The lowest band of a two-dimensional electron in a uniform magnetic field

H = −∂²/∂x² + (−i∂/∂y − A(x))² + V(x) acts in the continuum plane. The field B = A′ is 1 for x < 0, 1 for 0 < x < 0.5 and 1 for x > 0.5, and A(0) = 0. V is −0.5 for 0 < x < 0.5, and otherwise 0. Enclose E, the bottom of the spectrum.

Bounds are rounded outwards (lower ones down, upper ones up), and the least values of G and the parabolas' minima are rounded down. Gaps come from the printed numbers.

Here A = x, x and x in turn. For ψ = e^(iky)f(x), the potential for f is (A − k)² + V, with lowest level E(k). The commutator of the two velocities gives H ≥ B + V ≥ 0.5. Keeping some kinetic energy, H ≥ −0.0975∂²/∂x² + 0.95B + V, a potential with steps 0.95, 0.45 and 0.95 whose spectrum starts above 0.836.

From above, take f = 4 − x² on −2 < x < 2, and 0 elsewhere.
x | ∫f² | ∫f′² | ∫Af² | ∫A²f²
−2 to 0 | 256/15 | 32/3 | −32/3 | 1024/105
0 to 0.5 | 3683/480 | 1/6 | 721/384 | 8303/13440
0.5 to 2 | 1503/160 | 21/2 | 1125/128 | 40923/4480
The best k is ⟨A⟩ = 0, with energy 0.62500 + 0.57143 − 0 − 0.11240 (the last from V), so E ≤ 1.085.

At k = 0.2, for any continuous F, expanding ∫(f′ + Ff)² ≥ 0 bounds E(k) by the least of G = F′ − F² + (A − 0.2)² + V.
x | F | G | least
below −1 | −0.32 + 0.9x | 0.8376 + 0.176x + 0.19x² | 0.851
−1 to −0.75 | −0.3 + 0.92x | 0.87 + 0.152x + 0.1536x² | 0.842
−0.75 to −0.5 | −0.3 + 0.92x | 0.87 + 0.152x + 0.1536x² | 0.832
−0.5 to −0.25 | −0.3 + 0.92x | 0.87 + 0.152x + 0.1536x² | 0.832
−0.25 to 0 | −0.3 + 0.92x | 0.87 + 0.152x + 0.1536x² | 0.841
0 to 0.25 | −0.3 + 1.36x | 0.81 + 0.416x − 0.8496x² | 0.810
0.25 to 0.5 | −0.31 + 1.4x | 0.8439 + 0.468x − 0.96x² | 0.837
0.5 to 0.75 | −0.07 + 0.92x | 0.9551 − 0.2712x + 0.1536x² | 0.838
0.75 to 1 | −0.07 + 0.92x | 0.9551 − 0.2712x + 0.1536x² | 0.835
1 to 1.25 | −0.07 + 0.92x | 0.9551 − 0.2712x + 0.1536x² | 0.837
1.25 to 1.5 | −0.02 + 0.88x | 0.9196 − 0.3648x + 0.2256x² | 0.816
above 1.5 | −0.2 + x | 1 | 1.000
So E(0.2) ≥ 0.810, against an uncertified estimate of 0.858. That is weaker than the commutator bound.

Outside −2.5 ≤ k ≤ 3, |A − k| ≥ 2.5 for 0 ≤ x ≤ 0.5. Any zero of A − k then has 2.5 magnetic lengths of uniform field on each side. Cut out with Neumann ends, that oscillator starts above 0.98|B|, and the potential is higher everywhere else, so E(k) ≥ 0.98. In between, E(k) − k² is a minimum of functions linear in k, so it's concave and lies above its chords. Fine step potentials bound E(k) at each node:
k | E(k) ≥ | parabola below E back to the last node (rounded) | its minimum
−2.5 | 0.999 | – | –
−1.8 | 0.997 | k² + 4.2971k + 5.4919 | 0.875 at −2.15
−1.2 | 0.980 | k² + 2.9717k + 3.1060 | 0.898 at −1.49
−0.6 | 0.926 | k² + 1.7100k + 1.5920 | 0.860 at −0.86
−0.2 | 0.881 | k² + 0.6875k + 0.9785 | 0.860 at −0.34
0 | 0.865 | k² + 0.1200k + 0.8650 | 0.861 at −0.06
0.16 | 0.858 | k² − 0.2038k + 0.8650 | 0.854 at 0.10
0.3 | 0.857 | k² − 0.4671k + 0.9071 | 0.852 at 0.23
0.5 | 0.865 | k² − 0.7600k + 0.9950 | 0.850 at 0.38
0.7 | 0.881 | k² − 1.1200k + 1.1750 | 0.861 at 0.56
1 | 0.914 | k² − 1.5900k + 1.5040 | 0.871 at 0.80
1.5 | 0.966 | k² − 2.3960k + 2.3100 | 0.874 at 1.20
2.2 | 0.996 | k² − 3.6571k + 4.2017 | 0.858 at 1.83
2.6 | 0.999 | k² − 4.7925k + 6.6995 | 0.957 at 2.40
3 | 0.999 | k² − 5.6000k + 8.7990 | 0.959 at 2.80
The weakest stretch, 0.3 to 0.5, gives E ≥ 0.850.

Finite elements at k = 0.25 give E ≤ 0.85767. Adding nodes where the bound is weakest, with each E(k) bounded to five places:
nodes | weakest k | lower | gap/max abs(B) | seconds
2 | 0.25 | −6.6 | 7.5 | 0.8
4 | −1.22 | −0.7 | 1.6 | 1
7 | −0.55 | 0.56 | 0.30 | 2
11 | −0.25 | 0.803 | 0.055 | 3
16 | 0.23 | 0.8533 | 0.0044 | 4
22 | 0.25 | 0.85739 | 2.8e-4 | 6
23 | 0.22 | 0.85752 | 1.5e-4 | 6
With 23 nodes, the parabolas stay above the unrounded upper bound outside [0.2, 0.28], so any minimizing k lies there.

At k = 0.25, ⟨x⟩ ≈ 0.25, ⟨(A − k)²⟩ ≈ 0.467 and E″ ≈ 0.25, and the regions hold 0.3534, 0.2933 and 0.3533 of the state (uncertified). The band dips at least 0.142 below the bulk Landau level 1.